Truncating the repulsion without losing the lower bound

Example 1: dichlorosilane, in 6-31G

Dichlorosilane (Cl₂H₂Si, SMILES Cl[SiH2]Cl, with its heavy atoms numbered from the left). Its nuclei are fixed at these points, in Å:
Cl1 −1.642 0 −0.403
Si 0 0 0.755
Cl3 1.642 0 −0.403
H4 0 −1.209 1.564
H5 0 1.209 1.564
We keep 20 electrons in 28 localized RHF/6-31G orbitals, and freeze 30 core electrons. Filled in Hartree–Fock: 1 = s(Cl1), 2 = p(Cl1), 3 = py(Cl1), 4 = σ(Cl1–Si), 5 = σ(Si–Cl3), 6 = σ(Si–H4), 7 = σ(Si–H5), 8 = s(Cl3), 9 = p(Cl3), 10 = py(Cl3). Empty: 11 = σ*(Cl1–Si), 12 = σ*(Si–Cl3), 13 = σ*(Si–H4), 14 = σ*(Si–H5). Outer (empty, and beyond the valence shells): 15–18 = s, px, py, pz on Cl1; 19–22 = s, px, py, pz on Si; 23–26 = s, px, py, pz on Cl3; 27 = s on H4; 28 = s on H5.

H is the Hamiltonian in these orbitals, defined by its integrals rounded to doubles, and E₀ is its lowest singlet energy, in this finite basis and not the continuum. Energies are in millihartree, measured from the Hartree–Fock energy, rounded to −1209.01492 hartree. Hartree–Fock means the solution that our iterations reach, which need not be the lowest. Bounds are proved, rounding errors included, and other numbers are only computed. The bounds are rounded outwards, and the windows between them come from the printed numbers. A solve can stop short of its optimum, usually by under 0.1 millihartree, so two solves of the same program can differ slightly.

A lower bound comes from a semidefinite program that writes H minus the bound as a sum of squares, plus terms that vanish at this electron number and spin. The P, Q and G conditions supply the squares O†O in which O is a sum of terms a_p a_q (P), of terms a†_p a†_q (Q), or of terms a†_p a_q and a constant (G). The T2′ condition supplies (C + u)†(C + u) + (C + v)(C + v)†, whose three-body parts cancel. Here C is a sum of cubic terms a†_p a_q a_r, and u and v are sums of single annihilators. We use the doublet part of T2′, in which C has spin ½ and is a sum of terms E_pq a_r, where E_pq = a†_p↑ a_q↑ + a†_p↓ a_q↓. The dual program minimizes the energy over one- and two-electron density matrices that give the vanishing terms a zero mean and no allowed square a negative one. No real state need have these relaxed density matrices.

An upper bound comes from a trial state, for which we try two or more choices of orbitals and starting point, suggested by a rough solve with T2′, and keep the most promising. Apart from the bound, we compute the state's second-order perturbation correction, from a random sample of its terms if there are too many to sum.

A selected-CI trial state of about 500,000 determinants in localized orbitals gives E₀ ≤ −153.6, and second-order perturbation theory would lower its energy by 2.8. P, Q and G give E₀ ≥ −208.1, so the window between the bounds is 54.5 wide. Adding T2′ gives E₀ ≥ −157.5, a window of 3.9.

Large calculations often approximate the integrals by a few factors, but simply dropping the rest could move the energy either way. Here is a truncation that can only lower it. As a matrix on the 28·29/2 = 406 pairs of orbitals, (pq|rs) is positive semidefinite, so it is a sum of products L_pq L_rs, with symmetric factors L. Let L̂ = Σ L_pq a†_p a_q, summed over spin. Each factor contributes ½L̂² to H, less a one-electron term that cancels the self-repulsion. We keep every one-electron term. But for all except the first k factors we replace ½L̂² by its tangent ℓL̂ − ½ℓ², which lowers H by the square ½(L̂ − ℓ)². We then bound what is left with P, Q, G and T2′.

With ℓ equal to the trial state's mean of L̂, the loss is, to first order, half the sum of the dropped factors' variances, unless the truncation brings another state down. Any orthogonal mixing of the factors gives the same integrals, so we compare four ways to choose them. For each we show some factors, with their largest elements L_pq in √hartree, and then truncate further and further.

Eigenvectors. Diagonalize the matrix (pq|rs) on ordered pairs, and take the largest eigenvalues first.
factor | largest elements | Σ L_pq² | variance in the trial state
1 | 0.59 at 4,4: σ(Cl1–Si), σ(Cl1–Si); 0.59 at 5,5; 0.55 at 12,12 | 6900 | 58
2 | 0.46 at 1,1: s(Cl1), s(Cl1); −0.46 at 8,8; 0.40 at 3,3 | 2500 | 250
3 | 0.38 at 6,6: σ(Si–H4), σ(Si–H4); 0.38 at 7,7; 0.34 at 27,27 | 1700 | 230
5 | 0.21 at 13,6: σ*(Si–H4), σ(Si–H4); 0.21 at 14,7; 0.17 at 5,5 | 690 | 250
7 | 0.17 at 3,1: py(Cl1), s(Cl1); 0.17 at 10,8; 0.14 at 17,15 | 460 | 83
12 | 0.14 at 8,8: s(Cl3), s(Cl3); 0.14 at 1,1; −0.09 at 5,5 | 320 | 100
41 | 0.07 at 7,7: σ(Si–H5), σ(Si–H5); −0.07 at 6,6; 0.04 at 21,19 | 56 | 24
Keeping the first k:
k | largest error in an integral | half the dropped variance in Hartree–Fock | in the trial state | E₀ ≥ | loss
187 | 0.0024 | 0.082 | 0.082 | −157.6 | 0.1
123 | 0.20 | 2.9 | 2.9 | −160.4 | 2.9
92 | 1.2 | 14 | 15 | −172.2 | 14.7
67 | 2.9 | 42 | 43 | −201.1 | 43.6
45 | 10 | 180 | 180 | −343.5 | 186.0
25 | 29 | 450 | 450 | −622.6 | 465.1

Pivoted Cholesky. Each factor removes the largest remaining diagonal element (pq|pq).
factor | largest elements | Σ L_pq² | variance in the trial state
1 | 0.79 at 1,1: s(Cl1), s(Cl1); 0.64 at 3,3; 0.64 at 2,2 | 4100 | 170
2 | 0.77 at 8,8: s(Cl3), s(Cl3); 0.62 at 10,10; 0.61 at 9,9 | 3400 | 190
3 | 0.70 at 6,6: σ(Si–H4), σ(Si–H4); 0.59 at 13,13; 0.58 at 27,27 | 2200 | 160
5 | 0.50 at 5,5: σ(Si–Cl3), σ(Si–Cl3); 0.23 at 12,12; 0.18 at 9,9 | 720 | 110
14 | 0.25 at 3,3: py(Cl1), py(Cl1); 0.18 at 17,17; 0.08 at 15,15 | 160 | 24
33 | 0.16 at 11,4: σ*(Cl1–Si), σ(Cl1–Si); −0.06 at 16,4; −0.06 at 20,4 | 140 | 87
51 | 0.10 at 12,6: σ*(Si–Cl3), σ(Si–H4); 0.08 at 13,12; −0.05 at 14,6 | 81 | 41
Keeping the first k:
k | largest error in an integral | half the dropped variance in Hartree–Fock | in the trial state | E₀ ≥ | loss
187 | 0.0089 | 0.24 | 0.24 | −157.8 | 0.3
123 | 0.40 | 8.4 | 8.5 | −166.0 | 8.5
92 | 1.8 | 35 | 36 | −193.3 | 35.8
67 | 5.8 | 140 | 140 | −295.3 | 137.8
45 | 14 | 350 | 340 | −504.3 | 346.8
25 | 31 | 830 | 780 | −957.0 | 799.5

Fluctuations in Hartree–Fock. Mix the factors so that their covariance matrix in Hartree–Fock is diagonal, and take the largest variance first. To break ties, we first add 10⁻⁴ times their overlap matrix Σ L_pq L′_pq.
factor | largest elements | Σ L_pq² | variance in the trial state
1 | 0.37 at 8,8: s(Cl3), s(Cl3); −0.37 at 1,1; 0.30 at 10,10 | 1700 | 360
2 | 0.34 at 1,1: s(Cl1), s(Cl1); 0.34 at 8,8; 0.27 at 3,3 | 1400 | 360
3 | 0.25 at 13,6: σ*(Si–H4), σ(Si–H4); 0.25 at 14,7; 0.23 at 5,5 | 880 | 280
5 | 0.41 at 6,6: σ(Si–H4), σ(Si–H4); 0.41 at 7,7; 0.40 at 14,14 | 1600 | 210
14 | 0.09 at 6,6: σ(Si–H4), σ(Si–H4); −0.09 at 7,7; −0.08 at 27,6 | 200 | 91
30 | 0.07 at 10,10: py(Cl3), py(Cl3); 0.07 at 3,3; 0.07 at 9,9 | 88 | 34
50 | 0.08 at 21,19: outer py(Si), outer s(Si); −0.05 at 6,6; 0.05 at 7,7 | 53 | 8.4
Keeping the first k:
k | largest error in an integral | half the dropped variance in Hartree–Fock | in the trial state | E₀ ≥ | loss
187 | 0.25 | under 0.001 | 0.055 | −157.6 | 0.1
123 | 11 | 0.075 | 0.84 | −158.4 | 0.9
92 | 17 | 0.79 | 2.4 | −160.1 | 2.6
67 | 200 | 8.5 | 11 | −169.4 | 11.9
45 | 250 | 60 | 68 | −228.4 | 70.9
25 | 300 | 290 | 310 | −482.3 | 324.8

Fluctuations in the trial state. Do the same with their covariance in the trial state.
factor | largest elements | Σ L_pq² | variance in the trial state
1 | 0.36 at 1,1: s(Cl1), s(Cl1); −0.36 at 8,8; 0.30 at 3,3 | 1700 | 360
2 | 0.34 at 8,8: s(Cl3), s(Cl3); 0.34 at 1,1; 0.27 at 10,10 | 1400 | 360
3 | 0.25 at 13,6: σ*(Si–H4), σ(Si–H4); 0.25 at 14,7; −0.20 at 27,27 | 780 | 280
5 | 0.41 at 6,6: σ(Si–H4), σ(Si–H4); 0.41 at 7,7; 0.40 at 14,14 | 1600 | 200
32 | 0.08 at 3,1: py(Cl1), s(Cl1); 0.08 at 10,8; −0.05 at 7,7 | 91 | 32
45 | 0.10 at 2,1: p(Cl1), s(Cl1); −0.10 at 9,8; −0.07 at 16,16 | 100 | 11
52 | 0.06 at 26,26: outer pz(Cl3), outer pz(Cl3); −0.06 at 18,18; −0.05 at 16,16 | 41 | 6.1
Keeping the first k:
k | largest error in an integral | half the dropped variance in Hartree–Fock | in the trial state | E₀ ≥ | loss
187 | 0.13 | 0.0060 | 0.014 | −157.5 | within rounding
123 | 2.6 | 0.22 | 0.43 | −158.0 | 0.5
92 | 11 | 0.97 | 2.1 | −159.7 | 2.2
67 | 200 | 8.7 | 11 | −169.1 | 11.6
45 | 240 | 61 | 68 | −227.8 | 70.3
25 | 300 | 290 | 310 | −481.8 | 324.3

The point ℓ can matter too. Any other choice adds ½ Σ (⟨L̂⟩ − ℓ)² to the first-order loss. Keeping 123 eigenvectors:
ℓ for each factor | that addition, in the trial state | E₀ ≥ | loss
its mean in the trial state | 0 | −160.4 | 2.9
its mean in Hartree–Fock | under 0.001 | −160.4 | 2.9
0 | 0.47 | −160.9 | 3.4

Among these tries, the fewest factors that still beat P, Q and G on the whole H are 67 for eigenvectors, 67 for Hartree–Fock fluctuations, 67 for trial-state fluctuations and 92 for Cholesky factors.

Example 2: phosphorane, in 6-31G

The definitions and methods carry over from above, with every symbol now referring to this example.

Phosphorane (H₅P, SMILES [PH5]). Its nuclei are fixed at these points, in Å:
P 0 0 0
H2 0 1.487 0
H3 0 0 −1.383
H4 0 −1.487 0
H5 −1.198 0 0.692
H6 1.198 0 0.692
We keep 10 electrons in 18 localized RHF/6-31G orbitals, and freeze 10 core electrons. Filled in Hartree–Fock: 1 = σ(P–H2), 2 = σ(P–H3), 3 = σ(P–H4), 4 = σ(P–H5), 5 = σ(P–H6). Empty: 6 = σ*(H2–P–H4), 7 = σ*(P–H3), 8 = σ*(P–H5), 9 = σ*(P–H6). Outer (empty, and beyond the valence shells): 10–13 = s, px, py, pz on P; 14 = s on H2; 15 = s on H3; 16 = s on H4; 17 = s on H5; 18 = s on H6.

Energies are in millihartree, measured from the Hartree–Fock energy, rounded to −343.38815 hartree.

A selected-CI trial state of about 1 million determinants in natural orbitals gives E₀ ≤ −112.9, and second-order perturbation theory would lower its energy by 0.02. P, Q and G give E₀ ≥ −146.6, so the window between the bounds is 33.7 wide. Adding T2′ gives E₀ ≥ −113.7, a window of 0.8.

Eigenvectors.
factor | largest elements | Σ L_pq² | variance in the trial state
1 | 0.61 at 2,2: σ(P–H3), σ(P–H3); 0.61 at 5,5; 0.61 at 4,4 | 5400 | 56
2 | 0.43 at 16,16: outer s(H4), outer s(H4); −0.43 at 14,14; −0.39 at 1,1 | 1300 | 230
3 | 0.45 at 15,15: outer s(H3), outer s(H3); 0.42 at 2,2; 0.34 at 7,7 | 1200 | 230
5 | 0.31 at 14,14: outer s(H2), outer s(H2); 0.31 at 16,16; 0.26 at 6,6 | 960 | 250
8 | 0.16 at 11,10: outer px(P), outer s(P); −0.09 at 13,11; 0.09 at 9,2 | 290 | 110
12 | 0.13 at 15,15: outer s(H3), outer s(H3); 0.11 at 15,2; −0.10 at 15,7 | 190 | 84
13 | 0.11 at 17,17: outer s(H5), outer s(H5); −0.11 at 18,18; 0.09 at 17,4 | 190 | 83
Keeping the first k:
k | largest error in an integral | half the dropped variance in Hartree–Fock | in the trial state | E₀ ≥ | loss
114 | 0.0082 | 0.13 | 0.13 | −113.8 | 0.1
76 | 0.30 | 2.6 | 2.6 | −116.2 | 2.5
52 | 1.9 | 17 | 17 | −131.0 | 17.3
39 | 3.8 | 39 | 39 | −153.1 | 39.4
30 | 10 | 64 | 63 | −176.7 | 63.0
17 | 19 | 180 | 180 | −295.2 | 181.5

Pivoted Cholesky.
factor | largest elements | Σ L_pq² | variance in the trial state
1 | 0.77 at 2,2: σ(P–H3), σ(P–H3); 0.68 at 7,7; 0.63 at 15,15 | 3700 | 110
2 | 0.68 at 14,14: outer s(H2), outer s(H2); 0.56 at 1,1; 0.33 at 6,6 | 1500 | 170
3 | 0.68 at 16,16: outer s(H4), outer s(H4); 0.55 at 3,3; 0.29 at 6,6 | 1400 | 180
5 | 0.63 at 17,17: outer s(H5), outer s(H5); 0.51 at 4,4; 0.45 at 8,8 | 1300 | 180
6 | 0.37 at 15,15: outer s(H3), outer s(H3); −0.25 at 7,2; −0.09 at 6,6 | 420 | 140
33 | 0.09 at 9,6: σ*(P–H6), σ*(H2–P–H4); 0.07 at 6,5; −0.05 at 9,1 | 52 | 26
34 | 0.09 at 8,6: σ*(P–H5), σ*(H2–P–H4); 0.07 at 6,4; −0.05 at 8,1 | 53 | 26
Keeping the first k:
k | largest error in an integral | half the dropped variance in Hartree–Fock | in the trial state | E₀ ≥ | loss
114 | 0.046 | 0.65 | 0.64 | −114.3 | 0.6
76 | 0.66 | 12 | 12 | −125.3 | 11.6
52 | 2.1 | 41 | 40 | −153.9 | 40.2
39 | 5.8 | 91 | 88 | −202.6 | 88.9
30 | 7.7 | 170 | 170 | −285.5 | 171.8
17 | 34 | 390 | 360 | −477.4 | 363.7

Fluctuations in Hartree–Fock.
factor | largest elements | Σ L_pq² | variance in the trial state
1 | 0.24 at 6,6: σ*(H2–P–H4), σ*(H2–P–H4); 0.22 at 9,5; 0.22 at 8,4 | 910 | 310
2 | 0.38 at 16,16: outer s(H4), outer s(H4); −0.38 at 14,14; −0.32 at 1,1 | 1100 | 270
3 | 0.41 at 15,15: outer s(H3), outer s(H3); 0.34 at 2,2; 0.31 at 7,7 | 1000 | 260
5 | 0.27 at 14,14: outer s(H2), outer s(H2); 0.27 at 16,16; 0.20 at 6,6 | 910 | 270
17 | 0.11 at 7,7: σ*(P–H3), σ*(P–H3); 0.10 at 2,2; 0.10 at 15,15 | 120 | 32
32 | 0.06 at 4,4: σ(P–H5), σ(P–H5); −0.06 at 5,5; 0.03 at 17,10 | 23 | 3.8
35 | 0.06 at 5,5: σ(P–H6), σ(P–H6); −0.06 at 4,4; −0.02 at 9,9 | 18 | 3.3
Keeping the first k:
k | largest error in an integral | half the dropped variance in Hartree–Fock | in the trial state | E₀ ≥ | loss
114 | 0.061 | under 0.001 | 0.024 | −113.7 | within rounding
76 | 2.5 | under 0.001 | 0.42 | −114.1 | 0.4
52 | 210 | 0.64 | 2.3 | −116.0 | 2.3
39 | 250 | 6.6 | 9.2 | −123.0 | 9.3
30 | 270 | 19 | 24 | −138.0 | 24.3
17 | 290 | 110 | 120 | −235.4 | 121.7

Fluctuations in the trial state.
factor | largest elements | Σ L_pq² | variance in the trial state
1 | 0.22 at 7,2: σ*(P–H3), σ(P–H3); 0.22 at 8,4; 0.22 at 9,5 | 780 | 310
2 | 0.37 at 14,14: outer s(H2), outer s(H2); −0.37 at 16,16; 0.31 at 1,1 | 1000 | 270
3 | 0.28 at 16,16: outer s(H4), outer s(H4); 0.28 at 14,14; 0.20 at 6,6 | 880 | 270
5 | 0.35 at 18,18: outer s(H6), outer s(H6); −0.33 at 17,17; 0.29 at 5,5 | 1000 | 270
11 | 0.15 at 18,18: outer s(H6), outer s(H6); −0.14 at 17,17; 0.10 at 18,5 | 230 | 80
29 | 0.03 at 18,12: outer s(H6), outer py(P); −0.03 at 17,12; −0.02 at 12,9 | 16 | 7.2
34 | 0.08 at 5,5: σ(P–H6), σ(P–H6); 0.08 at 4,4; 0.08 at 2,2 | 29 | 3.3
Keeping the first k:
k | largest error in an integral | half the dropped variance in Hartree–Fock | in the trial state | E₀ ≥ | loss
114 | 0.19 | 0.0020 | 0.010 | −113.7 | within rounding
76 | 3.0 | 0.050 | 0.22 | −113.9 | 0.2
52 | 220 | 0.80 | 2.0 | −115.8 | 2.1
39 | 250 | 6.8 | 8.9 | −122.6 | 8.9
30 | 260 | 19 | 24 | −137.8 | 24.1
17 | 290 | 110 | 120 | −235.2 | 121.5

The point ℓ can matter too. Keeping 76 eigenvectors:
ℓ for each factor | that addition, in the trial state | E₀ ≥ | loss
its mean in the trial state | 0 | −116.2 | 2.5
its mean in Hartree–Fock | under 0.001 | −116.2 | 2.5
0 | 0.35 | −116.6 | 2.9

Among these tries, the fewest factors that still beat P, Q and G on the whole H are 30 for Hartree–Fock fluctuations, 30 for trial-state fluctuations, 52 for eigenvectors and 76 for Cholesky factors.

Example 3: aminoborane, in 6-31G

The definitions and methods carry over from above, with every symbol now referring to this example.

Aminoborane (BH₄N, SMILES BN). Its nuclei are fixed at these points, in Å:
B 0 0 0.774
N 0 0 −0.604
H3 0 −1.025 1.341
H4 0 1.025 1.341
H5 0 0.836 −1.164
H6 0 −0.836 −1.164
We keep 12 electrons in 24 localized RHF/6-31G orbitals, and freeze 4 core electrons. Filled in Hartree–Fock: 1 = σ(B–N), 2 = πx(B–N), 3 = σ(B–H3), 4 = σ(B–H4), 5 = σ(N–H5), 6 = σ(N–H6). Empty: 7 = σ*(B–N), 8 = πx*(B–N), 9 = σ*(B–H3), 10 = σ*(B–H4), 11 = σ*(N–H5), 12 = σ*(N–H6). Outer (empty, and beyond the valence shells): 13–16 = s, px, py, pz on B; 17–20 = s, px, py, pz on N; 21 = s on H3; 22 = s on H4; 23 = s on H5; 24 = s on H6.

Energies are in millihartree, measured from the Hartree–Fock energy, rounded to −81.46180 hartree.

A selected-CI trial state of about 1 million determinants in localized orbitals gives E₀ ≤ −190.9, and second-order perturbation theory would lower its energy by 0.45. P, Q and G give E₀ ≥ −240.6, so the window between the bounds is 49.7 wide. Adding T2′ gives E₀ ≥ −192.7, a window of 1.8.

Eigenvectors.
factor | largest elements | Σ L_pq² | variance in the trial state
1 | 0.76 at 1,1: σ(B–N), σ(B–N); 0.70 at 7,7; 0.69 at 2,2 | 8200 | 110
2 | 0.42 at 3,3: σ(B–H3), σ(B–H3); 0.42 at 4,4; 0.41 at 9,9 | 2600 | 320
3 | 0.29 at 3,3: σ(B–H3), σ(B–H3); −0.29 at 4,4; −0.28 at 22,22 | 1300 | 230
5 | 0.24 at 6,6: σ(N–H6), σ(N–H6); −0.24 at 5,5; 0.24 at 24,24 | 1000 | 230
9 | 0.22 at 1,1: σ(B–N), σ(B–N); −0.09 at 6,5; −0.09 at 12,6 | 410 | 150
17 | 0.09 at 21,21: outer s(H3), outer s(H3); −0.09 at 22,22; −0.09 at 23,11 | 180 | 50
40 | 0.05 at 15,15: outer py(B), outer py(B); −0.04 at 20,20; 0.04 at 16,16 | 40 | 11
Keeping the first k:
k | largest error in an integral | half the dropped variance in Hartree–Fock | in the trial state | E₀ ≥ | loss
160 | 0.0043 | 0.090 | 0.089 | −192.8 | 0.1
104 | 0.48 | 2.6 | 2.6 | −195.3 | 2.6
72 | 1.6 | 21 | 21 | −213.4 | 20.7
55 | 4.0 | 50 | 50 | −242.7 | 50.0
36 | 12 | 140 | 140 | −333.6 | 140.9
26 | 20 | 320 | 320 | −513.3 | 320.6

Pivoted Cholesky.
factor | largest elements | Σ L_pq² | variance in the trial state
1 | 0.88 at 1,1: σ(B–N), σ(B–N); 0.71 at 7,7; 0.64 at 2,2 | 6300 | 200
2 | 0.69 at 3,3: σ(B–H3), σ(B–H3); 0.62 at 9,9; 0.55 at 21,21 | 2200 | 170
3 | 0.67 at 5,5: σ(N–H5), σ(N–H5); 0.58 at 11,11; 0.48 at 23,23 | 1900 | 160
5 | 0.62 at 6,6: σ(N–H6), σ(N–H6); 0.52 at 12,12; 0.45 at 24,24 | 1400 | 170
17 | 0.22 at 16,16: outer pz(B), outer pz(B); 0.08 at 16,13; 0.06 at 21,3 | 170 | 56
19 | 0.21 at 21,9: outer s(H3), σ*(B–H3); −0.18 at 21,3; −0.12 at 9,3 | 210 | 90
36 | 0.14 at 9,9: σ*(B–H3), σ*(B–H3); 0.03 at 15,3; 0.02 at 15,9 | 37 | 6.3
Keeping the first k:
k | largest error in an integral | half the dropped variance in Hartree–Fock | in the trial state | E₀ ≥ | loss
160 | 0.017 | 0.38 | 0.38 | −193.1 | 0.4
104 | 0.94 | 8.1 | 8.1 | −200.8 | 8.1
72 | 3.3 | 59 | 58 | −251.0 | 58.3
55 | 6.7 | 130 | 130 | −323.8 | 131.1
36 | 18 | 430 | 420 | −617.2 | 424.5

Fluctuations in Hartree–Fock.
factor | largest elements | Σ L_pq² | variance in the trial state
1 | 0.42 at 1,1: σ(B–N), σ(B–N); 0.40 at 2,2; 0.37 at 18,18 | 2500 | 580
2 | 0.34 at 7,7: σ*(B–N), σ*(B–N); 0.34 at 8,8; 0.30 at 1,1 | 1500 | 340
3 | 0.29 at 24,24: outer s(H6), outer s(H6); −0.29 at 23,23; −0.25 at 11,11 | 1000 | 280
5 | 0.30 at 10,10: σ*(B–H4), σ*(B–H4); 0.30 at 9,9; 0.30 at 4,4 | 1300 | 250
17 | 0.07 at 21,21: outer s(H3), outer s(H3); −0.07 at 22,22; 0.06 at 3,3 | 140 | 63
29 | 0.10 at 19,18: outer py(N), outer px(N); 0.08 at 19,2; 0.08 at 5,2 | 81 | 27
30 | 0.12 at 12,12: σ*(N–H6), σ*(N–H6); −0.12 at 11,11; −0.11 at 23,23 | 140 | 25
Keeping the first k:
k | largest error in an integral | half the dropped variance in Hartree–Fock | in the trial state | E₀ ≥ | loss
160 | 0.075 | under 0.001 | 0.020 | −192.7 | within rounding
104 | 9.5 | 0.0023 | 0.93 | −193.7 | 1.0
72 | 37 | 0.66 | 3.2 | −196.1 | 3.4
55 | 260 | 4.9 | 9.4 | −202.5 | 9.8
36 | 280 | 50 | 59 | −253.1 | 60.4
26 | 320 | 160 | 180 | −374.3 | 181.6

Fluctuations in the trial state.
factor | largest elements | Σ L_pq² | variance in the trial state
1 | 0.41 at 1,1: σ(B–N), σ(B–N); 0.39 at 2,2; 0.36 at 18,18 | 2400 | 580
2 | 0.32 at 8,8: πx*(B–N), πx*(B–N); 0.32 at 7,7; 0.29 at 14,14 | 1400 | 350
3 | 0.30 at 23,23: outer s(H5), outer s(H5); −0.30 at 24,24; 0.27 at 11,11 | 1000 | 280
5 | 0.30 at 9,9: σ*(B–H3), σ*(B–H3); 0.30 at 10,10; 0.29 at 3,3 | 1300 | 250
17 | 0.07 at 21,21: outer s(H3), outer s(H3); −0.07 at 22,22; 0.06 at 3,3 | 140 | 63
20 | 0.07 at 7,2: σ*(B–N), πx(B–N); −0.06 at 18,7; 0.06 at 18,1 | 100 | 56
21 | 0.07 at 11,2: σ*(N–H5), πx(B–N); −0.07 at 12,2; −0.07 at 18,5 | 93 | 55
Keeping the first k:
k | largest error in an integral | half the dropped variance in Hartree–Fock | in the trial state | E₀ ≥ | loss
160 | 0.10 | 0.0017 | 0.0073 | −192.7 | within rounding
104 | 2.7 | 0.10 | 0.27 | −193.0 | 0.3
72 | 45 | 0.98 | 2.3 | −195.1 | 2.4
55 | 250 | 5.4 | 8.9 | −201.9 | 9.2
36 | 280 | 50 | 58 | −252.5 | 59.8
26 | 310 | 170 | 180 | −372.9 | 180.2

The point ℓ can matter too. Keeping 104 eigenvectors:
ℓ for each factor | that addition, in the trial state | E₀ ≥ | loss
its mean in the trial state | 0 | −195.3 | 2.6
its mean in Hartree–Fock | under 0.001 | −195.3 | 2.6
0 | 0.54 | −195.8 | 3.1

Among these tries, the fewest factors that still beat P, Q and G on the whole H are 55 for Hartree–Fock fluctuations, 55 for trial-state fluctuations, 72 for eigenvectors and 104 for Cholesky factors.